Weighted cluster bounds for the Kondo–Heisenberg model on a two-dimensional net with triangles, four-rings, hexagons and three sites per cell at n = 5/3

Spin-½ electrons move on an infinite two-dimensional lattice with sites A, B and C in each cell. Each site i also has a localized spin ½, labelled i′. Each cell's bonds, with the far end's cell offset in brackets, are of four types:
  α: A–B, A–B(1,1)
  β: A–C, C–A(1,1)
  γ: A–C(1,0)
  δ: B–B(1,1)
Coordination numbers are 5 for A, 4 for B, and 3 for C.

  H = Σ_bonds [−t T_ij + J′ S_i′·S_j′] + Σ_sites J_K S_i·S_i′,

with T_ij = Σ_σ (c†_iσ c_jσ + h.c.), n_i = n_i↑ + n_i↓ and S_i the spin at i. Here t = 1, J′ = 2 and J_K = 3. There are n = 5/3 electrons per site, or 5 per cell, and e is the ground-state energy per site. How well do clusters of 2 to 5 sites bound e from below?

Bounds are rounded outwards (lower ones down, upper ones up), and levels are rounded down unless marked “about”. Unless stated otherwise, gaps and percentages come from the printed numbers.

Single bonds. Sharing each site's terms equally among its bonds writes H − μ Σ n_i, with μ = 4.2, as a sum of two-site operators h.
  α, 2 per cell (1 = A, 2 = B): h = −T_12 + 2 S_1′·S_2′ + 0.6 S_1·S_1′ + 0.75 S_2·S_2′ − 0.84 n_1 − 1.05 n_2. With N = 0 to 4 electrons the lowest levels are −1.5, −3.4760, −5.4516, −5.3635 and −5.28.
  β, 2 per cell (1 = A, 2 = C): h = −T_12 + 2 S_1′·S_2′ + 0.6 S_1·S_1′ + S_2·S_2′ − 0.84 n_1 − 1.4 n_2. The levels are −1.5, −3.7108, −5.8849, −5.9289 and −5.98.
  γ, 1 per cell (1 = A, 2 = C): the same h as β.
  δ, 1 per cell (1 = B, 2 = B): h = −T_12 + 2 S_1′·S_2′ + 0.75(S_1·S_1′ + S_2·S_2′) − 1.05(n_1 + n_2). The levels are −1.5, −1.7375 − 0.125√217 ≥ −3.5789, −5.6647, −3.8375 − 0.125√217 ≥ −5.6789 and −5.7.
A cell has ⟨Σ n_i⟩ = 5, so e ≥ [2 × (−5.4516) + 2 × (−5.98) − 5.98 − 5.7 + 4.2 × 5]/3 = −4.5144.

Upper bounds come from trial states. Uncorrelated sites, filled at random so as to minimize just the on-site terms, have energy −0.75. A Fermi sea among frozen local spins (a net spin of 0.07 per site) gives e ≤ −1.6842. Separate strips holding 5/6 of the bonds, in matrix-product states of bond dimension 120, give e ≤ −1.9152. A gap is the distance from a lower bound to −1.9152, relative to the energy −0.75 + 1.9152 = 1.1652 gained over the uncorrelated sites.

Anderson's clusters. Averaging a ground state over the lattice's symmetries keeps its energy and gives equivalent terms equal means. So if a cluster operator h has the same total coefficient, for each type of term, as one cell of H − μ Σ n_i, then 3e − 5μ = ⟨h⟩, which is at least the lowest level λ of h over all sectors of particle number and Sᶻ. Each bound has its own best μ, and a cluster's means refer to a mixture of the lowest states of h with the right density. Several clusters (I, II, …) may share h, and then their λ add. In equal sharing, each of them counts once for every symmetric copy that it has per cell. The table gives the lower bound on e when each total is shared equally, and when the shares are optimized. Sites are named by position, so B10 is site B of cell (1,0).
row | sites | shape | bonds | largest sector | equal weights | optimized | gap | seconds
(a) | A00 B00 B11; A00 C00 C10 | triangle; path | 2α 1δ; 1β 1γ | 56 | −3.0552 | −2.8944 | 84% | 0.1
(b) | A00 A10 C10; A00 B00 B11 | path; triangle | 1β 1γ; 2α 1δ | 56 | −3.0155 | −2.9439 | 88% | 0.2
(c) | A00 B00 C00 B11; A00 B00 C10 B11 | triangle, one dangling site; triangle, one dangling site | 2α 1β 1δ; 2α 1γ 1δ | 346 | −3.1977 | −3.1977 | 110% | 0.2
(d) | A00 B00 C00 B11; A00 A10 C10 A21 | triangle, one dangling site; star | 2α 1β 1δ; 2β 1γ | 346 | −2.9880 | −2.6489 | 63% | 0.4
(e) | A00 B00 C00 C10 B11 | triangle, two dangling sites | 2α 1β 1γ 1δ | 2252 | −2.8540 | −2.8046 | 76% | 1
With equal weights (c) loses to some smaller cluster. Optimized, (d) with 4 sites beats every equal-weight row.

Number the sites as listed, from 1. Row (a) has bonds α 12 13, δ 23 in I and β 12, γ 13 in II. Its optimized weights, at μ = 3.83, round to
  h on I = −2(T_12 + T_13)/2 − T_23 − 0.22 S_1·S_1′ + 3(S_2·S_2′ + S_3·S_3′)/2 + 4(S_1′·S_2′ + S_1′·S_3′)/2 + 2 S_2′·S_3′ − n_1 − 3.83(n_2 + n_3)/2.
  h on II = −2 T_12 − T_13 + 3.22 S_1·S_1′ + 2.85 S_2·S_2′ + 0.15 S_3·S_3′ + 4 S_1′·S_2′ + 2 S_1′·S_3′ − 2.83 n_1 − 2.79 n_2 − 1.04 n_3.
With 0, 1, 2, … electrons the lowest levels are about −1.50, −5.89, −9.06, −10.68, −11.10, −11.280, −11.16 on I; −3.23, −8.54, −13.73, −15.44, −16.549, −16.555, −16.552 on II. The proved minima give e ≥ [−11.2803 − 16.5546 + 3.83 × 5]/3 ≥ −2.8950. A separate certificate, not shown, has less rounded coefficients, and its own minima over all particle numbers give −2.8944.

Row (d) has bonds α 12 14, β 13, δ 24 in I and β 23 34, γ 13 in II. In its certificate, at μ = 3.36, h is the sum over rows of the coefficient times the average of the operators.
operators | equal share | mean at equal shares (uncertified) | optimized coefficient, rounded
T_ij on β bonds, total −2:
  I: T_13 | 1/2 | 0.56 | −0.15
  II: T_23, T_34 | 1/2 | 0.79 | −1.85
S_i·S_i′ on A, total 3:
  I: S_1·S_1′ | 2/5 | −0.11 | 0.33
  II: S_1·S_1′ | 1/5 | −0.06 | 0.96
  II: S_2·S_2′, S_4·S_4′ | 2/5 | −0.04 | 1.71
S_i·S_i′ on C, total 3:
  I: S_3·S_3′ | 2/3 | −0.02 | −0.17
  II: S_3·S_3′ | 1/3 | −0.07 | 3.17
S_i′·S_j′ on β bonds, total 4:
  I: S_1′·S_3′ | 1/2 | −0.71 | 0.37
  II: S_2′·S_3′, S_3′·S_4′ | 1/2 | −0.27 | 3.63
n_i on A, total −3.36:
  I: n_1 | 2/5 | 1.36 | −0.99
  II: n_1 | 1/5 | 1.23 | −0.84
  II: n_2, n_4 | 2/5 | 1.79 | −1.53
n_i on C, total −3.36:
  I: n_3 | 2/3 | 1.86 | −0.05
  II: n_3 | 1/3 | 1.18 | −3.31
The terms that leave no choice add −2(T_12 + T_14)/2 − T_24 + 3(S_2·S_2′ + S_4·S_4′)/2 + 4(S_1′·S_2′ + S_1′·S_4′)/2 + 2 S_2′·S_4′ − 3.36(n_2 + n_4)/2 on I; −T_13 + 2 S_1′·S_3′ on II.
The levels are about −1.78, −5.68, −8.96, −10.17, −10.56, −10.764, −10.764, −10.759, −10.58 on I; −2.35, −7.28, −10.78, −12.07, −13.34, −13.65, −13.986, −13.987, −13.71 on II. The proved minima give e ≥ [−10.7645 − 13.9867 + 3.36 × 5]/3 = −2.6504. A separate certificate with less rounded coefficients gives −2.6489. Equal weights let ⟨n_3⟩ in I exceed ⟨n_3⟩ in II by 0.68, and the optimum brings both to about 1.71.

Reweighting (d) gains 0.3391, or 32% of its gap at equal weights. By the unrounded bounds of separate runs, reweighting only S_i·S_i′ with S_i′·S_j′ gives 49% of that gain, only n_i gives 42% and only T_ij gives 3%. Reweighting all but S_i·S_i′ with S_i′·S_j′ gives 42%, all but n_i gives 59% and all but T_ij gives 98%.

The gap 0.7337 of (d) splits among the terms of H by the difference of their uncertified means:
term | coefficient per site | mean in the bound | in the best trial state | part of the gap
T_ij on α bonds | −2/3 | 0.39559 | 0.40140 | −0.0039
T_ij on β bonds | −2/3 | 0.63680 | 0.42000 | 0.1445
T_ij on γ bonds | −1/3 | 0.63437 | 0.00000 | 0.2115
T_ij on δ bonds | −1/3 | 0.22580 | 0.23984 | −0.0047
S_i·S_i′ on A | 1 | −0.11950 | −0.01628 | 0.1032
S_i·S_i′ on B | 1 | −0.21582 | −0.29552 | −0.0797
S_i·S_i′ on C | 1 | −0.04065 | −0.13355 | −0.0929
S_i′·S_j′ on α bonds | 4/3 | −0.20002 | −0.18196 | 0.0241
S_i′·S_j′ on β bonds | 4/3 | −0.38864 | −0.37926 | 0.0125
S_i′·S_j′ on γ bonds | 2/3 | −0.43174 | 0.00000 | 0.2878
S_i′·S_j′ on δ bonds | 2/3 | −0.33782 | −0.14101 | 0.1312
These approximate parts add up to 0.7336.

Result: −2.6489 ≤ e ≤ −1.9152, a gap of 63%. The lower bound comes from the separate certificate for row (d). The best mean-field energy found, −1.6842, is too high by 0.2310 to 0.9647.